Weighted cluster bounds for the Kondo–Heisenberg model on the square bilayer at n = 5/8

Spin-½ electrons move on an infinite two-dimensional lattice with sites A and B in each cell. Each site i also has a localized spin ½, labelled i′. Each cell's bonds, with the far end's cell offset in brackets, are of two types:
  α: A–A(1,0), B–B(1,0), A–A(0,1), B–B(0,1)
  β (between the layers): A–B
Each site has five bonds.

  H = Σ_bonds [−t T_ij + J′ S_i′·S_j′] + Σ_sites J_K S_i·S_i′,

with T_ij = Σ_σ (c†_iσ c_jσ + h.c.), n_i = n_i↑ + n_i↓ and S_i the spin at i. Here t = 1, J′ = 2 and J_K = 4. There are n = 5/8 electrons per site, or 5/4 per cell, and e is the ground-state energy per site. How well do clusters of 2 to 6 sites bound e from below?

Bounds are rounded outwards (lower ones down, upper ones up), and levels are rounded down unless marked “about”. Unless stated otherwise, gaps and percentages come from the printed numbers.

Single bonds. Sharing each site's terms equally among its bonds writes H − μ Σ n_i, with μ = −5.2, as a sum of two-site operators h.
  α, 4 per cell: h = −T_12 + 2 S_1′·S_2′ + 0.8(S_1·S_1′ + S_2·S_2′) + 1.04(n_1 + n_2). With N = 0 to 4 electrons the lowest levels are −1.5, 0.34 − 0.4√21 ≥ −1.4931, −1.4947, 2.42 − 0.4√21 ≥ 0.5869 and 2.66.
  β, 1 per cell: the same h as α.
A cell has ⟨Σ n_i⟩ = 1.25, so e ≥ [4 × (−1.5) − 1.5 − 5.2 × 1.25]/2 = −7.0000.

Upper bounds come from trial states. Uncorrelated sites, filled at random so as to minimize just the on-site terms, have energy −1.875. A Fermi sea among frozen local spins (hardly any net spin) gives e ≤ −2.9900. Separate strips holding 3/5 of the bonds, in matrix-product states of bond dimension 50, give e ≤ −2.8658. A gap is the distance from a lower bound to −2.9900, relative to the energy −1.875 + 2.9900 = 1.1150 gained over the uncorrelated sites.

Anderson's clusters. Averaging a ground state over the lattice's symmetries keeps its energy and gives equivalent terms equal means. All sites are equivalent. So if a cluster operator h has the same total coefficient, for each type of term, as one cell of H − μ Σ n_i, then 2e − 1.25μ = ⟨h⟩, which is at least the lowest level λ of h over all sectors of particle number and Sᶻ. Each bound has its own best μ, and a cluster's means refer to a mixture of the lowest states of h with the right density. The table gives the lower bound on e when each total is shared equally, and when the shares are optimized. Sites are named by position, so B10 is site B of cell (1,0).
row | sites | shape | bonds | largest sector | equal weights | optimized | gap | seconds
(a) | A00 B00 A01 | path | 1α 1β | 56 | −7.0244 | −6.3133 | 298% | <0.1
(b) | A00 B00 A01 B01 | 4-ring | 2α 2β | 346 | −6.0684 | −6.0684 | 276% | 0.1
(c) | A00 B00 A01 A10 | star | 2α 1β | 346 | −5.5728 | −5.1688 | 195% | 0.2
(d) | A00 B00 A01 B01 A10 | 4-ring, one dangling site | 3α 2β | 2252 | −5.4122 | −5.0408 | 184% | 3
(e) | A00 A01 B01 A02 A11 | star | 3α 1β | 2252 | −4.9839 | −4.5739 | 142% | 2
(f) | A00 B00 A01 B01 A10 B10 | two 4-rings | 4α 3β | 15184 | −5.1491 | −4.8843 | 170% | 42
(g) | A01 A10 A11 B11 A12 A21 | star | 4α 1β | 15184 | −4.6842 | −4.2382 | 112% | 41
With equal weights (f) loses to some smaller cluster. Optimized, (e) with 5 sites beats every equal-weight row. At equal size, optimized (c) beats (b), (e) beats (d) and (g) beats (f) despite having fewer bonds.

Number the sites as listed, from 1. Row (a) has bonds α 13, β 12. Its optimized weights, at μ = −5.11, round to
  h = −4 T_13 − T_12 + 4.37 S_1·S_1′ + 0.36 S_2·S_2′ + 3.27 S_3·S_3′ + 8 S_1′·S_3′ + 2 S_1′·S_2′ + 5.15 n_1 + 0.94 n_2 + 4.13 n_3.
With 0, 1, 2, … electrons the lowest levels are about −6.11, −6.241, −6.239, −5.15, −3.58, 5.33, 14.33. The proved minimum gives e ≥ [−6.2410 − 5.11 × 1.25]/2 ≥ −6.3143. A separate certificate, not shown, has less rounded coefficients, and its own minimum over all particle numbers gives −6.3133.

Row (c) has bonds α 13 14, β 12. Its optimized weights, at μ = −2.31, round to
  h = −4(T_13 + T_14)/2 − T_12 + 5.25 S_1·S_1′ − 0.08 S_2·S_2′ + 2.83(S_3·S_3′ + S_4·S_4′)/2 + 8(S_1′·S_3′ + S_1′·S_4′)/2 + 2 S_1′·S_2′ + 3.3 n_1 − 0.02 n_2 + 1.34(n_3 + n_4)/2.
The levels are about −4.33, −6.00, −7.450, −7.452, −7.418, −7.31, −5.95, −1.39, 4.91. The proved minimum gives e ≥ [−7.4521 − 2.31 × 1.25]/2 = −5.1698. A separate certificate with less rounded coefficients gives −5.1688.

Row (e) has bonds α 12 24 25, β 23. In its certificate, at μ = −1.82, h is the sum over rows of the coefficient times the average of the operators.
operators | equal share | mean at equal shares (uncertified) | optimized coefficient, rounded
S_i·S_i′, total 8:
  S_1·S_1′, S_4·S_4′, S_5·S_5′ | 3/5 | −0.09 | 1.61
  S_2·S_2′ | 1/5 | −0.08 | 6.37
  S_3·S_3′ | 1/5 | −0.60 | 0.02
n_i, total 3.64:
  n_1, n_4, n_5 | 3/5 | 0.38 | 0.71
  n_2 | 1/5 | 0.99 | 2.92
  n_3 | 1/5 | 0.99 | 0.01
The terms that leave no choice add −4(T_12 + T_24 + T_25)/3 − T_23 + 8(S_1′·S_2′ + S_2′·S_4′ + S_2′·S_5′)/3 + 2 S_2′·S_3′.
The levels are about −3.77, −5.75, −6.873, −6.872, −6.870, −6.873, −6.78, −6.30, −5.82, −2.79, 3.51. The proved minimum gives e ≥ [−6.8731 − 1.82 × 1.25]/2 ≥ −4.5741. A separate certificate with less rounded coefficients gives −4.5739. Equal weights let ⟨n_3⟩ exceed ⟨n_1⟩ by 0.61, and the optimum brings both to about 0.63.

Reweighting (e) gains 0.4100, or 21% of its gap at equal weights. By the unrounded bounds of separate runs, reweighting only n_i gives 45% of that gain and only S_i·S_i′ gives 38%.

The gap 1.5839 of (e) splits among the terms of H by the difference of their uncertified means:
term | coefficient per site | mean in the bound | in the best trial state | part of the gap
T_ij on α bonds | −2 | 0.872 | 0.610 | 0.524
T_ij on β bonds | −0.5 | 0.743 | 0.536 | 0.104
S_i·S_i′ | 4 | −0.178 | −0.063 | 0.460
S_i′·S_j′ on α bonds | 4 | −0.362 | −0.250 | 0.448
S_i′·S_j′ on β bonds | 1 | −0.298 | −0.250 | 0.048

Result: −4.2382 ≤ e ≤ −2.9900, a gap of 112%. The lower bound comes from row (g), by a separate certificate that is not shown.